A local average in the Ising model with couplings of both signs in a field on the hyperhoneycomb lattice with two types of bond

The infinite hyperhoneycomb lattice has sites A, B, C and D in each cell (x,y,z). With a bare letter meaning cell 0, the bonds of type 1 are the translates of A–B, A–B(0,−1,0), C–D and C–D(−1,0,0); those of type 2 are the translates of A–D(0,0,−1) and B–C. Each site has a spin + or −, and δᵢⱼ is 1 for equal spins and 0 otherwise, while uᵢ is 1 for + and 0 for −. The Boltzmann weight has a factor (1/2)^δᵢⱼ for each bond of type 1, 2^δᵢⱼ for each bond of type 2 and (5/3)^uᵢ for each site. Up to a shift of the energy's zero, that is H = −ΣJσᵢσⱼ − hΣσᵢ with βJ₁ = −0.347, βJ₂ = 0.347 and βh = 0.255. Bound ⟨uᵢ⟩ on site C, averaged over the lattice's symmetries, in any periodic Gibbs state.

Bounds are rounded outwards (lower ones down, upper ones up), and the gaps between them come from the printed numbers.

Averaging over lattice symmetries keeps a state Gibbs. In a Gibbs state any finite set of free sites has Boltzmann probabilities given its boundary (the Dobrushin–Lanford–Ruelle equations), but the boundary's distribution is unknown. So any quantity's average lies between its least and greatest conditional mean, and terms that average to zero by symmetry may be added to it first. The tables give these conditional means, with one boundary state for each distinct row of means, and in each ⟨X⟩ is the wanted average.

Let site 0 = A be free, with the boundary 1 = B, 2 = B(0,−1,0), 3 = D(0,0,−1). Take X = u₀, Y = (u₁ + u₂)/2 and V = u₃. By symmetry ⟨X⟩ = ⟨Y⟩ and ⟨X⟩ = ⟨V⟩.
boundary | odds +:− | X | Y | V | X − (43/108)(X − Y) + (13/55)(X − V) | X − (17/37)(X − Y) + (17/74)(X − V)
+++ | 5:6 | 5/11 | 1 | 1 | 0.543 | 0.580
++− | 5:24 | 5/29 | 1 | 0 | 1558/2871 | 0.592
+−+ | 10:3 | 10/13 | 1/2 | 1 | 0.607 | 285/481
+−− | 5:6 | 5/11 | 1/2 | 0 | 0.580 | 0.580
−−+ | 40:3 | 40/43 | 0 | 1 | 0.543 | 0.487
−−− | 10:3 | 10/13 | 0 | 0 | 0.645 | 285/481
X − (43/108)(X − Y) + (13/55)(X − V) is least at ++−, so ⟨X⟩ ≥ 1558/2871. X − (17/37)(X − Y) + (17/74)(X − V) is greatest at +−+ and −−−, so ⟨X⟩ ≤ 285/481.

Let sites 0 = B(0,−1,0) and 1 = A be free, with the boundary 2 = A(0,−1,0), 3 = C(0,−1,0), 4 = B, 5 = D(0,0,−1). Take X = (u₀ + u₁)/2, Y = (u₂ + u₄)/2 and V = (u₃ + u₅)/2. By symmetry ⟨Y⟩ = ⟨V⟩ and ⟨X⟩ = ⟨V⟩.
boundary | odds ++:+−:−+:−− | X | Y | V | X + (5/26)(Y − V) + (1/13)(X − V) | X + (2/9)(Y − V)
++++ | 25:30:30:9 | 55/94 | 1 | 1 | 26/47 | 55/94
+++− | 25:120:30:36 | 100/211 | 1 | 1/2 | 0.568 | 0.585
++−+ | 100:30:120:9 | 25/37 | 1/2 | 1 | 0.555 | 0.565
++−− | 25:30:30:9 | 55/94 | 1/2 | 1/2 | 0.592 | 55/94
+−+− | 25:120:120:144 | 145/409 | 1 | 0 | 0.574 | 0.577
+−−+ | 50:15:240:18 | 355/646 | 1/2 | 1/2 | 0.5533 | 0.550
+−−− | 25:30:120:36 | 100/211 | 1/2 | 0 | 0.607 | 0.585
−+−+ | 400:120:120:9 | 520/649 | 0 | 1 | 0.594 | 0.579
−+−− | 100:120:30:9 | 25/37 | 0 | 1/2 | 0.593 | 0.565
−−−− | 25:30:30:9 | 55/94 | 0 | 0 | 0.630 | 55/94
X + (5/26)(Y − V) + (1/13)(X − V) is least at ++++, so ⟨X⟩ ≥ 26/47. X + (2/9)(Y − V) is greatest at ++++, ++−− and −−−−, so ⟨X⟩ ≤ 55/94.

Let sites 0 = B(0,−1,0), 1 = C(0,−1,0) and 2 = A be free, with the boundary 3 = A(0,−1,0), 4 = D(0,−1,0), 5 = D(−1,−1,0), 6 = B, 7 = D(0,0,−1). Take X = u₀, Y = u₁, V = u₃ and W = u₂. By symmetry ⟨Y⟩ = ⟨V⟩ and ⟨X⟩ = ⟨W⟩.
boundary | X | Y | V | W | X − (11/59)(Y − V) − (8/35)(X − W) | X − (5/23)(Y − V) − (9/38)(X − W)
+++++ | 0.349 | 235/868 | 1 | 0.660 | 0.556 | 0.581
++++− | 5/11 | 0.3007 | 1 | 0.3263 | 0.556 | 0.576
+++−+ | 0.277 | 0.250 | 1 | 0.886 | 0.556 | 0.584
++−++ | 5/11 | 0.598 | 1 | 0.626 | 0.569 | 0.583
++−+− | 0.565 | 0.632 | 1 | 0.295 | 0.572 | 0.581
++−−+ | 0.3732 | 0.5720 | 1 | 0.8701 | 0.567 | 0.584
+−−++ | 0.538 | 0.856 | 1 | 0.600 | 0.579 | 0.584
+−−+− | 0.6450 | 0.8731 | 1 | 0.2726 | 0.584 | 0.5844
+−−−+ | 5/11 | 0.842 | 1 | 0.857 | 0.576 | 0.584
−++++ | 0.6815 | 0.3647 | 0 | 0.5548 | 0.585 | 0.572
−+++− | 10/13 | 0.389 | 0 | 0.238 | 0.575 | 0.559
−++−+ | 0.605 | 0.343 | 0 | 0.833 | 0.593 | 0.584
−+−++ | 10/13 | 0.697 | 0 | 0.527 | 0.584 | 0.560
−+−+− | 0.8385 | 0.7184 | 0 | 0.2180 | 0.563 | 0.535
−+−−+ | 0.704 | 0.676 | 0 | 0.817 | 0.604 | 0.584
−−−++ | 0.8235 | 0.9018 | 0 | 0.5101 | 0.584 | 0.553
−−−+− | 0.8790 | 0.9108 | 0 | 0.2065 | 0.5555 | 0.522
−−−−+ | 10/13 | 0.893 | 0 | 0.806 | 0.611 | 0.584
X − (11/59)(Y − V) − (8/35)(X − W) is least at −−−+−, so ⟨X⟩ ≥ 0.5555. X − (5/23)(Y − V) − (9/38)(X − W) is greatest at +−−+−, so ⟨X⟩ ≤ 0.5844.

Using every such identity gives a linear program for the boundary states' probabilities. Each row below adds one set of free sites, which replaces any that it contains. Gaps are relative to |⟨uᵢ⟩ − 1/2|, the distance from random states, which is 0.0728 at the last row's midpoint.
region added | unknowns | ⟨uᵢ⟩ ≥ | ⟨uᵢ⟩ ≤ | gap | time
each single site | 6 | 0.543 | 0.593 | 69% | <0.01 s
D(0,0,−1), A | 6 | 0.546 | 0.589 | 59% | <0.01 s
B(0,−1,0), A | 16 | 0.558 | 0.584 | 36% | 0.01 s
A, B, A(0,1,0) | 26 | 0.562 | 0.580 | 25% | 0.02 s
B(0,−1,0), C(0,−1,0), A | 44 | 0.565 | 0.578 | 18% | 0.04 s
A, B, C, A(0,1,0) | 30 | 0.565 | 0.578 | 18% | 0.02 s
D(0,0,−1), D(0,1,−1), A, B, A(0,1,0) | 78 | 0.5677 | 0.5761 | 12% | 0.06 s
D(−1,0,0), A, B, C, D, A(0,1,0) | 103 | 0.5692 | 0.5754 | 8.5% | 0.1 s
A, B, C, A(0,1,0), B(0,1,0), C(0,1,0), A(0,2,0) | 231 | 0.5708 | 0.5746 | 5.2% | 0.7 s
A, B, A(0,1,0), B(0,1,0), C(0,1,0), A(0,2,0), B(0,2,0), A(0,3,0) | 639 | 0.5709 | 0.5746 | 5.1% | 7 s

In row 7, the range is [0.3161, 0.8273] from one region and its own symmetries alone, [0.5649, 0.5775] with identities between single sites and [0.5677, 0.5762] with those between pairs. With the weight (1/2)^(δᵢⱼ) changed to w^(δᵢⱼ), row 7 gives [0.5130, 0.5421] at w = 1/5, [0.5350, 0.5540] at w = 1/3, [0.5998, 0.6027] at w = 2/3 and [0.6250, 0.6260] at w = 4/5.